Two-electron density-matrix bounds for NaCH₃ with C–H at 1.6 Å, (6e, 9o)

The model geometry is C3v, with these bond lengths in Å: Na–C 2.31; each C–H 1.10. Angle: H1–C–H2 108°. From there C–H1, C–H2 and C–H3 are set to 1.6 Å, the pieces moving rigidly. H is the Coulomb Hamiltonian of 6 electrons in the 9 natural orbitals of a ¹A′ CASSCF/cc-pVDZ solution, with 7 inner orbitals (6 a′, 1 a″) kept full. This finite model is defined by its integrals in double precision, and its lower bounds say nothing about the continuum.

Orbitals (Cs labels; main atomic weights; outer means beyond the valence shells):
1 (a′): σ(Na–C, C–H); C 2p 47%, H 1s 43%
2 (a′): σ(C–H1); C 2p 43%, H1 1s 38%
3 (a″): σ(C–H2, C–H3); H2/H3 1s 56%, C 2p 43%
4 (a′): σ*(C–H); H 1s 54%, C 2p 27%
5 (a′): σ*(C–H1); C 2p 56%, H1 1s 29%
6 (a″): σ*(C–H2, C–H3); C 2p 56%, H2/H3 1s 44%
7 (a′), 8 (a′), 9 (a″): outer

The determinant Φ with occupations |222000000⟩ lies at −201.2064 hartree. E is H's lowest singlet eigenvalue, in millihartree (mEh) from there, and −E will be called the correlation energy. How closely does each positivity condition bound E, and what does it forbid?

Energy bounds are rounded outwards (lower ones down, upper ones up). The gaps and percentages that follow come from the printed numbers, and are rounded down where marked ≥.

⟨H⟩ is linear in the one- and two-electron density matrices (the moments), so its minimum under conditions that every state obeys is a lower bound, here certified in interval arithmetic. The minimizing moments are called the optimum. With annihilators a, occupations n = a†a and their total N, ⟨B†B⟩ ≥ 0 for any linear combination B of monomials aa (D), a†a† (Q) or a†a (G). For aaa (T1) or a†aa (T2), the three-electron terms cancel in ⟨B†B + BB†⟩ ≥ 0. The moments are spin-invariant, and obey the sum rules ⟨X(N − 6)⟩ = ⟨XS_z⟩ = 0 for X = 1 or a†a. So the 6 electrons form 6 singlet and 9 triplet pairs, and the 12 holes 21 and 45. The 918 distinct moments fill blocks of these sizes.
operators | A′ | A″
D, Q, spin 0 | 27 | 18
D, Q, spin 1 | 18 | 18
G, spin 0 | 45 | 36
G, spin 1 | 45 | 36
T1, spin 1/2 | 124 | 116
T1, spin 3/2 | 38 | 46
T2, spin 1/2 | 378 | 351
T2, spin 3/2 | 162 | 162

H couples Φ by V = 128 mEh to a function with occupations |121101000⟩ that lies Δ = 954 above it, so those two alone reach about Δ/2 − √(V² + Δ²/4) = −17. Full CI (1,292 ¹A′ functions) gives a state Ψ with the leading weights |222000000⟩ 0.876, |121101000⟩ 0.018, |112110000⟩ 0.018, |022200000⟩ 0.013, |202020000⟩ 0.012, |220002000⟩ 0.012 and occupations 1.914, 1.913, 1.913, 0.102, 0.069, 0.069, 0.007, 0.006, 0.006. Ψ proves E ≤ −126.806 and is numerically exact, so a lower bound's gap to that is its own slack. Among cheaper upper bounds, CISD (102 functions) gives −115.6, CISDT (394 functions) gives −118.4 and CISDTQ (879 functions) gives −126.27.

In the ladder, Pauli caps each spin orbital at one electron. An eigenvalue is the least value of a condition's mean square over B with coefficients of norm 1, and the last column has those below −10⁻⁵ of the next two conditions, at each optimum.
conditions | E ≥ | gap | gap over −E | seconds | eigenvalues
D | −929 | 802.194 | 633% | 0.4 | Q −1.0, G −2.1
D+Pauli | −921 | 794.194 | 626% | 0.4 | Q −0.89, G −1.5
DQ | −452 | 325.194 | 256% | 0.4 | G −1.2, T1 −0.28
DG | −136.77 | 9.964 | 7.9% | 0.6 | Q −0.034, T1 −0.034
DQG | −135.86 | 9.054 | 7.1% | 0.7 | T1 −0.0081, T2 −0.013
DQG+T1 | −131.93 | 5.124 | 4.0% | 1.8 | T2 −0.0045
DQG+T2 | −127.209 | 0.403 | 0.32% | 12 | T1 −0.00009
DQG+T1+T2 | −127.201 | 0.395 | 0.31% | 13 | –

D alone lets orbital 1 [σ(Na–C, C–H)] hold 2.74 electrons, and Pauli closes 1.0% of the D gap.

The D+Pauli optimum violates Q, for example on orbitals 1 [σ(Na–C, C–H)] and 3 [σ(C–H2, C–H3)]. Take B₁ = a†₁↑a†₁↓ and B₂ = a†₃↑a†₃↓.
rounded mean of | Ψ | D+Pauli
B₁†B₁ = (1−n₁↑)(1−n₁↓) = 1 − n₁↑ − n₁↓ + n₁↑n₁↓ | 0.019 | 0.174
B₂†B₂ = (1−n₃↑)(1−n₃↓) = 1 − n₃↑ − n₃↓ + n₃↑n₃↓ | 0.023 | 0.047
B₁†B₂ = a₁↓a₁↑a†₃↑a†₃↓ = a†₃↑a†₃↓a₁↓a₁↑ | 0.012 | −0.551
In the last column the cross term's size exceeds the Cauchy–Schwarz limit √(0.174×0.047) = 0.090. For B = B₁ + B₂, ⟨B†B⟩ = 0.174 + 0.047 − 2×0.551 = −0.881, against 0.066 in Ψ. In all, Q closes 59% of the D+Pauli gap. Imposing this 2×2 block alone gives E ≥ −919, or 0.4% of the gain from Q. All of Q on these 2 orbitals gives E ≥ −917, or 0.9% of that gain.

The DQ optimum violates G, for example on orbitals 1 [σ(Na–C, C–H)], 2 [σ(C–H1)], 3 [σ(C–H2, C–H3)], 4 [σ*(C–H)], 5 [σ*(C–H1)] and 6 [σ*(C–H2, C–H3)]. Take B₁ = a†₅↑a₂↑, B₂ = a†₆↓a₃↓, B₃ = a†₁↑a₄↑ and B₄ = a†₁↓a₄↓.
rounded mean of | Ψ | DQ
B₁†B₁ = n₂↑(1−n₅↑) = n₂↑ − n₂↑n₅↑ | 0.946 | 0.842
B₂†B₂ = n₃↓(1−n₆↓) = n₃↓ − n₃↓n₆↓ | 0.946 | 0.842
B₃†B₃ = (1−n₁↑)n₄↑ = n₄↑ − n₁↑n₄↑ | 0.028 | 0.131
B₄†B₄ = (1−n₁↓)n₄↓ = n₄↓ − n₁↓n₄↓ | 0.028 | 0.131
B₁†B₂ = a†₂↑a₅↑a†₆↓a₃↓ = −a†₂↑a†₆↓a₅↑a₃↓ | −0.004 | −0.002
B₁†B₃ = a†₂↑a₅↑a†₁↑a₄↑ = a†₁↑a†₂↑a₅↑a₄↑ | −0.010 | −0.288
B₁†B₄ = a†₂↑a₅↑a†₁↓a₄↓ = a†₁↓a†₂↑a₅↑a₄↓ | −0.072 | −0.275
B₂†B₃ = a†₃↓a₆↓a†₁↑a₄↑ = a†₁↑a†₃↓a₆↓a₄↑ | 0.072 | 0.275
B₂†B₄ = a†₃↓a₆↓a†₁↓a₄↓ = a†₁↓a†₃↓a₆↓a₄↓ | 0.010 | 0.288
B₃†B₄ = a†₄↑a₁↑a†₁↓a₄↓ = −a†₁↓a†₄↑a₄↓a₁↑ | 0.004 | 0.001
For B = B₁ − B₂ + 2B₃ + 2B₄, the last column gives ⟨B†B⟩ = 0.842 + 0.842 + 4×0.131 + 4×0.131 + 2×0.002 − 4×0.288 − 4×0.275 − 4×0.275 − 4×0.288 + 8×0.001 = −1.760, against 1.500 in Ψ. In all, G closes 97% of the DQ gap. Imposing this 4×4 block alone gives E ≥ −429, or 7.3% of the gain from G. All of G on these 6 orbitals gives E ≥ −322.1, or 41% of that gain.

The DG optimum violates Q, for example on orbitals 1 [σ(Na–C, C–H)] and 4 [σ*(C–H)]. Take B₁ = a†₄↑a†₄↓ and B₂ = a†₁↑a†₁↓.
rounded mean of | Ψ | DG
B₁†B₁ = (1−n₄↑)(1−n₄↓) = 1 − n₄↑ − n₄↓ + n₄↑n₄↓ | 0.922 | 0.929
B₂†B₂ = (1−n₁↑)(1−n₁↓) = 1 − n₁↑ − n₁↓ + n₁↑n₁↓ | 0.019 | 0.019
B₁†B₂ = a₄↓a₄↑a†₁↑a†₁↓ = a†₁↑a†₁↓a₄↓a₄↑ | −0.116 | −0.146
In the last column the cross term's size exceeds the Cauchy–Schwarz limit √(0.929×0.019) = 0.133. For B = B₁ + 6B₂, ⟨B†B⟩ = 0.929 + 36×0.019 − 12×0.146 = −0.139, against 0.214 in Ψ. In all, Q closes 9.1% of the DG gap. Imposing this 2×2 block alone gains next to nothing. All of Q on these 2 orbitals gives E ≥ −136.75, or 2.2% of the gain from Q.

The DQG optimum violates T1, for example on orbitals 1 [σ(Na–C, C–H)], 2 [σ(C–H1)], 3 [σ(C–H2, C–H3)], 4 [σ*(C–H)], 5 [σ*(C–H1)] and 6 [σ*(C–H2, C–H3)]. Take B₁ = a₅↑a₃↑a₁↑, B₂ = a₆↑a₂↑a₁↑ and B₃ = a₄↑a₃↑a₁↑ (braces are anticommutators).
rounded mean of | Ψ | DQG
{B₁†, B₁} = n₁↑n₃↑n₅↑ + (1−n₁↑)(1−n₃↑)(1−n₅↑) = 1 − n₁↑ − n₃↑ − n₅↑ + n₁↑n₃↑ + n₁↑n₅↑ + n₃↑n₅↑ | 0.0232 | 0.0240
{B₂†, B₂} = n₁↑n₂↑n₆↑ + (1−n₁↑)(1−n₂↑)(1−n₆↑) | 0.0232 | 0.0240
{B₃†, B₃} = n₁↑n₃↑n₄↑ + (1−n₁↑)(1−n₃↑)(1−n₄↑) | 0.0119 | 0.0080
{B₁†, B₂} = [n₁↑ + (1−n₁↑)]a†₃↑a†₅↑a₆↑a₂↑ = a†₃↑a†₅↑a₆↑a₂↑ | 0.0146 | 0.0180
{B₁†, B₃} = [n₁↑n₃↑ − (1−n₁↑)(1−n₃↑)]a†₅↑a₄↑ = −(1 − n₁↑ − n₃↑)a†₅↑a₄↑ | −0.0064 | −0.0059
{B₂†, B₃} = [n₁↑ + (1−n₁↑)]a†₂↑a†₆↑a₄↑a₃↑ = a†₂↑a†₆↑a₄↑a₃↑ | 0.0064 | 0.0059
For B = B₁ − B₂ + B₃, the last column gives ⟨B†B + BB†⟩ = 0.0240 + 0.0240 + 0.0080 − 2×0.0180 − 2×0.0059 − 2×0.0059 = −0.0036, against 0.0035 in Ψ. In all, T1 closes 43% of the DQG gap. Imposing this 3×3 block alone gives E ≥ −135.83, or 0.8% of the gain from T1. All of T1 on these 6 orbitals gives E ≥ −135.03, or 21% of that gain.

The DQG optimum violates T2, for example on orbitals 1 [σ(Na–C, C–H)], 2 [σ(C–H1)], 4 [σ*(C–H)] and 5 [σ*(C–H1)]. Take B₁ = a†₅↓a₄↑a₂↑, B₂ = a†₅↓a₅↑a₁↑, B₃ = a†₅↓a₅↑a₂↑ and B₄ = a†₅↓a₄↑a₁↑.
rounded mean of | Ψ | DQG
{B₁†, B₁} = n₂↑n₄↑(1−n₅↓) + (1−n₂↑)(1−n₄↑)n₅↓ = n₅↓ + n₂↑n₄↑ − n₂↑n₅↓ − n₄↑n₅↓ | 0.0448 | 0.0483
{B₂†, B₂} = n₁↑n₅↑(1−n₅↓) + (1−n₁↑)(1−n₅↑)n₅↓ | 0.0193 | 0.0157
{B₃†, B₃} = n₂↑n₅↑(1−n₅↓) + (1−n₂↑)(1−n₅↑)n₅↓ | 0.0153 | 0.0142
{B₄†, B₄} = n₁↑n₄↑(1−n₅↓) + (1−n₁↑)(1−n₄↑)n₅↓ | 0.0184 | 0.0092
{B₁†, B₂} = [(1−n₅↓) + n₅↓]a†₂↑a†₄↑a₅↑a₁↑ = a†₂↑a†₄↑a₅↑a₁↑ | −0.0208 | −0.0229
{B₁†, B₃} = [n₂↑(1−n₅↓) − (1−n₂↑)n₅↓]a†₄↑a₅↑ = (n₂↑ − n₅↓)a†₄↑a₅↑ | 0.0125 | 0.0112
{B₁†, B₄} = [n₄↑(1−n₅↓) − (1−n₄↑)n₅↓]a†₂↑a₁↑ = (n₄↑ − n₅↓)a†₂↑a₁↑ | −0.0049 | −0.0025
{B₂†, B₃} = [n₅↑(1−n₅↓) − (1−n₅↑)n₅↓]a†₁↑a₂↑ = (n₅↑ − n₅↓)a†₁↑a₂↑ | −0.0004 | 0.0004
{B₂†, B₄} = [n₁↑(1−n₅↓) − (1−n₁↑)n₅↓]a†₅↑a₄↑ = (n₁↑ − n₅↓)a†₅↑a₄↑ | 0.0062 | 0.0053
{B₃†, B₄} = [(1−n₅↓) + n₅↓]a†₂↑a†₅↑a₄↑a₁↑ = a†₂↑a†₅↑a₄↑a₁↑ | −0.0079 | −0.0066
For B = 2B₁ + 3B₂ − 2B₃ − 2B₄, the last column gives ⟨B†B + BB†⟩ = 4×0.0483 + 9×0.0157 + 4×0.0142 + 4×0.0092 − 12×0.0229 − 8×0.0112 + 8×0.0025 − 12×0.0004 − 12×0.0053 − 8×0.0066 = −0.0375, against 0.0445 in Ψ. In all, T2 closes 96% of the DQG gap. Imposing this 4×4 block alone gives E ≥ −135.80, or 0.7% of the gain from T2. All of T2 on these 4 orbitals gives E ≥ −135.40, or 5.3% of that gain.

The DQG+T1 optimum violates T2, for example on orbitals 1 [σ(Na–C, C–H)], 2 [σ(C–H1)], 3 [σ(C–H2, C–H3)], 5 [σ*(C–H1)] and 8 [outer]. Take B₁ = a†₁↓a₂↑a₁↑, B₂ = a†₃↓a₃↑a₂↑, B₃ = a†₈↓a₅↑a₂↑ and B₄ = a†₈↓a₈↑a₂↑.
rounded mean of | Ψ | DQG+T1
{B₁†, B₁} = n₁↑(1−n₁↓)n₂↑ + (1−n₁↑)n₁↓(1−n₂↑) = n₁↓ − n₁↑n₁↓ + n₁↑n₂↑ − n₁↓n₂↑ | 0.01362 | 0.01233
{B₂†, B₂} = n₂↑n₃↑(1−n₃↓) + (1−n₂↑)(1−n₃↑)n₃↓ | 0.01331 | 0.01107
{B₃†, B₃} = n₂↑n₅↑(1−n₈↓) + (1−n₂↑)(1−n₅↑)n₈↓ | 0.01111 | 0.01061
{B₄†, B₄} = n₂↑n₈↑(1−n₈↓) + (1−n₂↑)(1−n₈↑)n₈↓ | 0.00091 | 0.00046
{B₁†, B₂} = −[n₂↑ + (1−n₂↑)]a†₁↑a†₃↓a₃↑a₁↓ = −a†₁↑a†₃↓a₃↑a₁↓ | 0.01023 | 0.01073
{B₁†, B₃} = −[n₂↑ + (1−n₂↑)]a†₁↑a†₈↓a₅↑a₁↓ = −a†₁↑a†₈↓a₅↑a₁↓ | 0.00126 | 0.00167
{B₁†, B₄} = −[n₂↑ + (1−n₂↑)]a†₁↑a†₈↓a₈↑a₁↓ = −a†₁↑a†₈↓a₈↑a₁↓ | 0.00021 | −0.00020
{B₂†, B₃} = [n₂↑ + (1−n₂↑)]a†₃↑a†₈↓a₅↑a₃↓ = a†₃↑a†₈↓a₅↑a₃↓ | −0.00059 | −0.00084
{B₂†, B₄} = [n₂↑ + (1−n₂↑)]a†₃↑a†₈↓a₈↑a₃↓ = a†₃↑a†₈↓a₈↑a₃↓ | −0.00008 | 0.00050
{B₃†, B₄} = [n₂↑(1−n₈↓) − (1−n₂↑)n₈↓]a†₅↑a₈↑ = (n₂↑ − n₈↓)a†₅↑a₈↑ | 0.00152 | 0.00180
For B = 2B₁ − 2B₂ − B₃ + 3B₄, the last column gives ⟨B†B + BB†⟩ = 4×0.01233 + 4×0.01107 + 0.01061 + 9×0.00046 − 8×0.01073 − 4×0.00167 − 12×0.00020 − 4×0.00084 − 12×0.00050 − 6×0.00180 = −0.00673, against 0.03214 in Ψ. In all, T2 closes 92% of the DQG+T1 gap. Imposing this 4×4 block alone gains next to nothing. All of T2 on these 5 orbitals gives E ≥ −131.82, or 2.3% of the gain from T2.

The optima's moments, here and above, are uncertified. In this selection, n with no arrow counts both spins, and S is an orbital's spin.
rounded mean of | Ψ | DQG+T1+T2 | DQG+T1 | DQG | DQ
n₁ | 1.914 | 1.913 | 1.908 | 1.898 | 1.712
n₂, n₃ | 1.913 | 1.912 | 1.909 | 1.910 | 1.697
n₄ | 0.102 | 0.103 | 0.107 | 0.106 | 0.264
n₅, n₆ | 0.069 | 0.070 | 0.071 | 0.075 | 0.246
n₇ | 0.007 | 0.007 | 0.009 | 0.009 | 0.037
n₈, n₉ | 0.006 | 0.006 | 0.008 | 0.009 | 0.051
a†₄↑a†₄↓a₁↓a₁↑ | −0.116 | −0.117 | −0.124 | −0.145 | −0.328
a†₅↑a†₅↓a₂↓a₂↑ | −0.110 | −0.111 | −0.116 | −0.127 | −0.300
a†₄↑a†₄↓a₂↓a₂↑ | −0.064 | −0.064 | −0.066 | −0.054 | 0.020
S₄·S₅ | −0.018 | −0.018 | −0.017 | −0.017 | 0.017
S₁·S₃ | −0.015 | −0.016 | −0.016 | −0.013 | 0.015

So −127.201 ≤ E ≤ −126.806. CISD provably holds at least 115.6/135.86 ≥ 85.0% of the correlation energy by DQG, and 115.6/127.201 ≥ 90.8% by DQG+T1+T2.